Is there a gap in a chain of 4 species with biased exchange?

Each site of an infinite chain has the states |0⟩, |1⟩, |2⟩, |3⟩, and H = Σhᵢ, where hᵢ acts on 2 consecutive sites as P₁ + P₂ + P₃ + P₄ + P₅, with orthogonal projectors on
P₁: |01⟩ − 3|10⟩
P₂: |02⟩ − 2|20⟩
P₃: |03⟩ − 3|30⟩
P₄: |13⟩ − 2|31⟩
P₅: |23⟩ − 2|32⟩
Bound Δ, the infimum of the positive spectrum over all finite defects and domain walls between zero-energy states.

All bounds are rounded outwards (lower ones down, upper ones up). The percentage after “at least” comes from the printed bounds, and is rounded down.

The moves conserve the counts N(1), N(2) and N(3). Up to period 3, the repeating patterns on which no term acts are 0, 1, 2, 3, 12, 112 and 122.

Upper bounds. H maps a finite defect in such patterns only to other shapes and positions of it, and any positive level among these is at least Δ (z is the Bloch phase per step, tried at ±1). A search of hundreds of defects for low levels gave these examples:
- …000 1 000… only hops, in steps of 1. On it 10H = 10 − 3z − 3z⁻¹. At z = 1 this is 2/5.
- …000 2 000… only hops, in steps of 1. On it 5H = 5 − 2z − 2z⁻¹. At z = 1 this is 1/5.

On 3 sites, h₁+h₂ splits the strings on which it acts into connected classes:
001 010 100 (and 3 more with this spectrum): [[1,−3,0], [−3,10,−3], [0,−3,9]]/10, eigenvalues 0, 7/10, 13/10
002 020 200 (and 7 more with this spectrum): [[1,−2,0], [−2,5,−2], [0,−2,4]]/5, eigenvalues 0, 3/5, 7/5
012 102 120: [[1,−3,0], [−3,11,−4], [0,−4,8]]/10, characteristic polynomial x(50x² − 100x + 41), eigenvalues 0, (10 − 3√2)/10, (10 + 3√2)/10
013 031 103 130 301 310: [[3,−4,−3,0,0,0], [−4,9,0,0,−3,0], [−3,0,10,−3,0,0], [0,0,−3,11,0,−4], [0,−3,0,0,10,−3], [0,0,0,−4,−3,17]]/10, eigenvalues 0, 7/10 (×2), 13/10 (×2), 2
021 201 210: [[2,−4,0], [−4,9,−3], [0,−3,9]]/10, characteristic polynomial x(25x² − 50x + 23), eigenvalues 0, (5 − √2)/5, (5 + √2)/5
023 032 203 230 302 320: [[4,−4,−4,0,0,0], [−4,9,0,0,−3,0], [−4,0,9,−3,0,0], [0,0,−3,11,0,−4], [0,−3,0,0,11,−4], [0,0,0,−4,−4,16]]/10, characteristic polynomial x(x − 2)(10x² − 20x + 9)², eigenvalues 0, (10 − √10)/10 (×2), (10 + √10)/10 (×2), 2

Lower bounds. Let εₘ be the least nonzero level of m consecutive terms with open ends. Terms more than 1 apart commute, so their products are ≥ 0, and ‖h‖ ≤ 1. Squaring the block and adding its translates, as Knabe did, then gives Δ ≥ (mεₘ − 1)/(m − 1). Gosset and Mozgunov's weights j(m + 1 − j) on the terms give (35/32)(ε₅ − 1/7) at m = 5. A semidefinite program also finds a γ for which H² − γH splits into positive m-term pieces and positive distant products, so Δ ≥ γ.
m | largest matrix | εₘ ≥ | in the class of | Knabe | Gosset–Mozgunov | unknowns in the program | γ | seconds
2 | 6 | 0.5757 | 012 | 0.1514 | 0.1514 | 5 | 0.199999 | 0.03
3 | 12 | 0.4169 | 0122 | 0.125 | 0.162 | – | not run | 0.01
4 | 30 | 0.3415 | 01222 | 0.122 | 0.168 | – | not run | 0.04
5 | 90 | 0.2997 | 012222 | 0.124 | 0.171 | – | not run | 0.2

A short certificate, checked exactly, is M = {h₁,h₂} + ΣᵢΣ_P aᵢ(P) Pᵢ ≥ 0, where h = ΣP:
projector | a₁, a₂ | 1 − Σa
P₁, P₃ | 1/2, 3/10 | 1/5
P₂, P₄, P₅ | 2/5, 2/5 | 1/5
The anticommutators have total weight 1 at distance 1, as in H², and farther terms commute and have products ≥ 0. So the translates of M add up to at most H² − (1/5)H, and Δ ≥ 1/5. On each class of connected states on which a term acts, M is
001 010 100 (and 3 more with this spectrum): [[3,−12,9], [−12,50,−42], [9,−42,45]]/100, characteristic polynomial x(5000x² − 4900x + 273), eigenvalues 0, 0.0593, 0.921
002 020 200 (and 7 more with this spectrum): [[2,−6,4], [−6,18,−12], [4,−12,8]]/25, eigenvalues 0 (×2), 28/25
012 102 120: [[5,−21,12], [−21,89,−52], [12,−52,32]]/100, characteristic polynomial x(2500x² − 3150x + 41), eigenvalues 0, 0.0132, 1.25
013 031 103 130 301 310: [[17,−24,−24,9,12,0], [−24,53,12,0,−42,9], [−24,12,66,−42,0,12], [9,0,−42,71,12,−88], [12,−42,0,12,66,−60], [0,9,12,−88,−60,203]]/100, characteristic polynomial x(5000x² − 4900x + 273)(25000x³ − 94500x² + 74765x − 6477), eigenvalues 0, 0.0593, 0.0986, 0.921, 0.969, …
021 201 210: [[8,−20,12], [−20,51,−33], [12,−33,27]]/100, characteristic polynomial x(1250x² − 1075x + 46), eigenvalues 0, 0.0452, 0.815
023 032 203 230 302 320: [[24,−28,−28,12,12,0], [−28,53,16,0,−45,12], [−28,16,51,−39,0,12], [12,0,−39,71,16,−84], [12,−45,0,16,89,−84], [0,12,12,−84,−84,192]]/100, eigenvalues 0, 0.0341, 0.0754, 0.905, 0.984, …

The certificate meets the last defect's level, so Δ = 1/5 exactly. The level ε₅ exceeds Δ by at least 49%.